Lowest level of a polyomino of 16 squares with repulsive and attractive walls

· · · A · ·
B C D E · ·
· F G H I J
K L M N · ·
· O P · · ·

In the union of these 16 unit squares, a particle has the energy ∫|∇ψ|² + ∮αψ², so that ∂ψ/∂n + αψ = 0 on the boundary. Here α = −1 along the left of K and the left of F; and α = 5 on every other wall. Bound the lowest eigenvalue λ, in the continuum, and decide its sign. How does λ respond to a change of one wall?

Bounds are rounded outwards (lower ones down, upper ones up). Gaps come from the printed numbers.

A constant ψ gives λ ≤ (5×22 − 1×2)/16 = 27/4. Along a straight run of squares, the energy per unit probability is at least the lowest level of an interval with the same length and end coefficients.

direction | runs | length | α at the ends | level ≥
along x | A | 1 | 5, 5 | 5.218
along x | BCDE | 4 | 5, 5 | 0.510
along x | FGHIJ | 5 | −1, 5 | −1.000
along x | KLMN | 4 | −1, 5 | −1.000
along x | OP | 2 | 5, 5 | 1.726
along y | AEHN, CFLO, DGMP | 4 | 5, 5 | 0.510
along y | B, I, J, K | 1 | 5, 5 | 5.218

No square's two runs are cheaper than F's, so slicing gives λ ≥ −0.49.

From above, try a piecewise bilinear ψ with these corner values:

 ·  ·  ·  0  0  ·  ·
 1  2  3  3  1  ·  ·
−1  8 17 15  3  0  0
−2 10 20 17  4  0  0
 0  4 13  5  0  ·  ·
 ·  0  2  0  ·  ·  ·

Summed over A to P, ∫|∇ψ|² = (34 + 238 + 814 + 1024 + 688 + 580 + 76 + 952 + 76 + 0 + 472 + 796 + 748 + 934 + 568 + 570)/6 = 4285/3 and ∫ψ² = (52 + 328 + 2416 + 3760 + 1408 + 7096 + 10750 + 3898 + 148 + 0 + 544 + 5368 + 7174 + 1972 + 1084 + 1176)/36 = 23587/18. The integral of ψ² is 248/3 where α = −1 and 349/3 where α = 5. So λ ≤ 34692/23587 ≤ 1.471.

Hersch's method gives each shared edge its own number p, and adds p∫ψ² over that edge to the energy on one side and −p∫ψ² on the other, which changes nothing in total. Each square then separates into intervals with these Robin coefficients at their ends (α at walls), and λ is at least the lowest square's level. The table gives each interval's two coefficients and its ground state, with rounded constants and coordinates measured within the square, and adds up the exact levels, each rounded down.

square | x ends: ground state | y ends: ground state | level ≥
A | (5, 5): sin(2.28x + 0.43) | (−2.1, 5): sinh(2.07(1−y) + 0.44) | 5.218 − 4.296 = 0.922
B | (5, −2.1): sinh(2.07x + 0.44) | (5, 5): sin(2.28y + 0.43) | −4.296 + 5.218 = 0.922
C | (2.1, 0.6): sin(1.39x + 0.59) | (−1.3, 5): sinh(1.14(1−y) + 0.23) | 1.938 − 1.310 = 0.628
D | (−0.6, 0.6): exp(−0.6x) | (−0.3, 5): sin(1.09(1−y) + 0.21) | −0.360 + 1.182 = 0.822
E | (−0.6, 5): sin(0.745(1−x) + 0.15) | (−0.6, 2.1): sin(0.399(1−y) + 0.19) | 0.554 + 0.159 = 0.713
F | (−1, 0.3): cosh(1.13(1−x) + 0.27) | (1, 1.3): cos(1.38y − 0.63) | −1.275 + 1.908 = 0.633
G | (−0.3, 0.8): sin(0.472(1−x) + 0.53) | (0.2, 0.3): cos(0.691y − 0.28) | 0.222 + 0.477 = 0.699
H | (−0.8, 2.1): sinh(0.516(1−x) + 0.25) | (0.4, 0.6): cos(0.956y − 0.40) | −0.267 + 0.914 = 0.647
I | (−2.1, 2.1): exp(−2.1x) | (5, 5): sin(2.28y + 0.43) | −4.410 + 5.218 = 0.808
J | (−2.1, 5): sinh(2.07(1−x) + 0.44) | (5, 5): sin(2.28y + 0.43) | −4.296 + 5.218 = 0.922
K | (−1, −1.9): cosh(2.08x − 0.52) | (5, 5): sin(2.28y + 0.43) | −4.319 + 5.218 = 0.899
L | (1.9, 0.4): cos(1.28x − 0.98) | (1.2, −1): sinh(0.970y + 1.1) | 1.639 − 0.941 = 0.698
M | (−0.4, 0.9): sin(0.346(1−x) + 0.37) | (1.2, −0.2): sin(0.751y + 0.56) | 0.119 + 0.564 = 0.683
N | (−0.9, 5): sinh(0.412(1−x) + 0.083) | (5, −0.4): sin(0.992y + 0.20) | −0.171 + 0.983 = 0.812
O | (5, 0): cos(1.31(1−x)) | (5, −1.2): sinh(1.00y + 0.20) | 1.726 − 1.005 = 0.721
P | (0, 5): cos(1.31x) | (5, −1.2): sinh(1.00y + 0.20) | 1.726 − 1.005 = 0.721

Hence λ ≥ 0.628, set by C. Subdividing tightens this. Each row below uses the optimal p on its grid for the lower bound, and Rayleigh–Ritz with piecewise biquadratic functions for the upper one. The best trial state's kinetic energy is 1.22. Graded parts grow as 1:3:5:… from both ends.

parts per side | numbers p | functions | lower | upper | gap/kinetic energy | time
1 | 20 | 89 | 0.679 | 1.034 | 29% | 8 ms
2 equal | 104 | 305 | 0.792 | 0.979 | 15% | 10 ms
4 graded | 464 | 1121 | 0.892 | 0.943 | 4.2% | 30 ms
8 graded | 1952 | 4289 | 0.922 | 0.936 | 1.1% | 0.1 s
16 graded | 8000 | 16769 | 0.9309 | 0.9344 | 0.29% | 0.7 s

The attraction is too weak to pull λ below zero, which the printed certificate is the first to prove.

With a single wall changed, the same two methods give these enclosures of λ, for seven of the 18 walls.

wall | α | lower | upper
left of F | −1 → 0 | 1.210 | 1.213
left of K | −1 → 0 | 0.9346 | 0.9407
bottom of N | 5 → 0 | 0.8872 | 0.8930
left of O | 5 → 0 | 0.8909 | 0.8970
right of N | 5 → 0 | 0.8992 | 0.9051
top of BCD | 5 → 0 | 0.6068 | 0.6123
bottom of IJ | 5 → 0 | 0.9165 | 0.9225